Free energy of a mixed-spin Heisenberg cluster of five sites

Quantum spins a, c, d, e of size 1 and b of size 1/2 have H = ΣJ S·S′ = a·b + a·e + b·c + b·d + b·e + c·d + d·e. With ħ and Boltzmann's constant 1, bound F = −T ln Z at T = 2.

Bounds are rounded outwards (lower ones down, upper ones up), and the gaps between them come from the printed numbers.

There are 3⁴ × 2 = 162 states. With X = S(S + 1) = 2 and 3/4, the means mₙ of Hⁿ over them are m₁ = 0, m₂ = ΣJ²XX′/3 = (4×(3/4)×2 + 3×2²)/3 = 6 and, with three triangles, abe, bcd and bde, m₃ = (2/3)ΣΠ(JX) − ΣJ³XX′/6 = (2/3)(3×3) − 18/6 = 3. Exact integer traces give the next ones as 1649/18, 3595/36, 14551/8, 1178051/432.

Adding angular momenta, (a·b + a·e + b·e) ≥ −2, (b·c + b·d + c·d) ≥ −2 and d·e ≥ −2, so H ≥ −6. Parallel spins give the ceiling 5.

Z/162 is the mean over the spectrum of φ(x) = exp(−(1/2)x), whose derivatives alternate in sign. A Gauss, Radau or Lobatto rule replaces the spectrum by a few weighted nodes with the same first K moments. It fixes none, one or both of those two ends as nodes, and the others are the roots of an orthogonal polynomial. By Hermite's remainder it overestimates Z if it has a node at −6, and otherwise underestimates it.
K = 2: Radau gives (1/7) φ(−6) + (6/7) φ(1) ≈ 2.869 + 0.520, so F ≥ −12.617.
   Radau gives (25/31) φ(−6/5) + (6/31) φ(5) ≈ 1.469 + 0.016, so F ≤ −10.966.
K = 3: Lobatto gives (1/15) φ(−6) + (512/645) φ(−3/8) + (6/43) φ(5) ≈ 1.339 + 0.958 + 0.011, so F ≥ −11.848.
   Gauss, from the roots of 2x² − x − 12, gives 0.55077 φ((1 − √97)/4) + 0.449233 φ((1 + √97)/4) ≈ 1.6647 + 0.1158, so F ≤ −11.328.
K = 4: Radau, from the roots of 594x² − 1271x − 2590, gives 0.036866 φ(−6) + 0.6540 φ(−1.276) + 0.3091 φ(3.416) ≈ 0.740 + 1.238 + 0.056, so F ≥ −11.596.
   Radau, from the roots of 1782x² + 3979x − 4848, gives 0.321266 φ(−3.10817) + 0.5807 φ(0.8753) + 0.09806 φ(5) ≈ 1.5198 + 0.3749 + 0.0080, so F ≤ −11.461.
K = 5: Lobatto, from the roots of 318870x² + 270027x − 1033238, gives 0.01878 φ(−6) + 0.431088 φ(−2.27263) + 0.4640 φ(1.426) + 0.08617 φ(5) ≈ 0.3772 + 1.3430 + 0.2274 + 0.0071, so F ≥ −11.516.
   Gauss, from the roots of 26298x³ − 17523x² − 392770x + 26244, gives 0.22170 φ(−3.5816) + 0.59792 φ(0.066639) + 0.18038 φ(4.1812) ≈ 1.329 + 0.578 + 0.022, so F ≤ −11.489.
K = 6: Radau, from the roots of x³ − 2.246654x² − 11.55388x + 7.888609, gives 0.0117965 φ(−6) + 0.31733 φ(−2.8271) + 0.527657 φ(0.62758) + 0.143216 φ(4.4462) ≈ 0.237 + 1.304 + 0.386 + 0.016, so F ≥ −11.504.
   Radau, from the roots of x³ + 2.73883x² − 7.33205x − 8.26590, gives 0.13879 φ(−4.0461) + 0.497395 φ(−0.918063) + 0.2886 φ(2.225) + 0.07518 φ(5) ≈ 1.0494 + 0.7871 + 0.0949 + 0.0062, so F ≤ −11.498.

Twenty traces took <0.01 s. Gaps are relative to −T ln 162 − F, which is 1.32 at the last row's midpoint.
K | F ≥ | F ≤ | gap
6 | −11.5031 | −11.4980 | 0.39%
7 | −11.50005 | −11.49930 | 0.057%
8 | −11.49968 | −11.49956 | 0.0091%
9 | −11.499603 | −11.499590 | 0.00098%
10 | −11.4995972 | −11.4995956 | 0.00012%
11 | −11.49959614 | −11.49959599 | 1.1×10⁻⁵%
For the lower bound at K = 6, the bond-by-bond floor −10 gives −11.5119, and the floor −5.14 from a certified diagonalization gives −11.5015.

The susceptibility has χT = tr M²e^(−H/T)/Z, with M = ΣSᶻ. The same rules bound that trace, on the spectrum weighted by M², and it is divided by the opposite bound on Z. The mean of M² over all states is ΣX/3 = 35/12, that of M²H is (2/9)ΣJXX′ = 4, and higher powers of H give 1253/54, 8365/108, 277213/648, 762373/432. With K = 12:
T | F ≥ | F ≤ | χT ≥ | χT ≤
8 | −41.067 | −41.066 | 2.461 | 2.462
4 | −21.061 | −21.060 | 2.091 | 2.092
2 | −11.500 | −11.499 | 1.554 | 1.555
1 | −7.342 | −7.341 | 0.966 | 0.967
1/2 | −5.832 | −5.826 | 0.53 | 0.55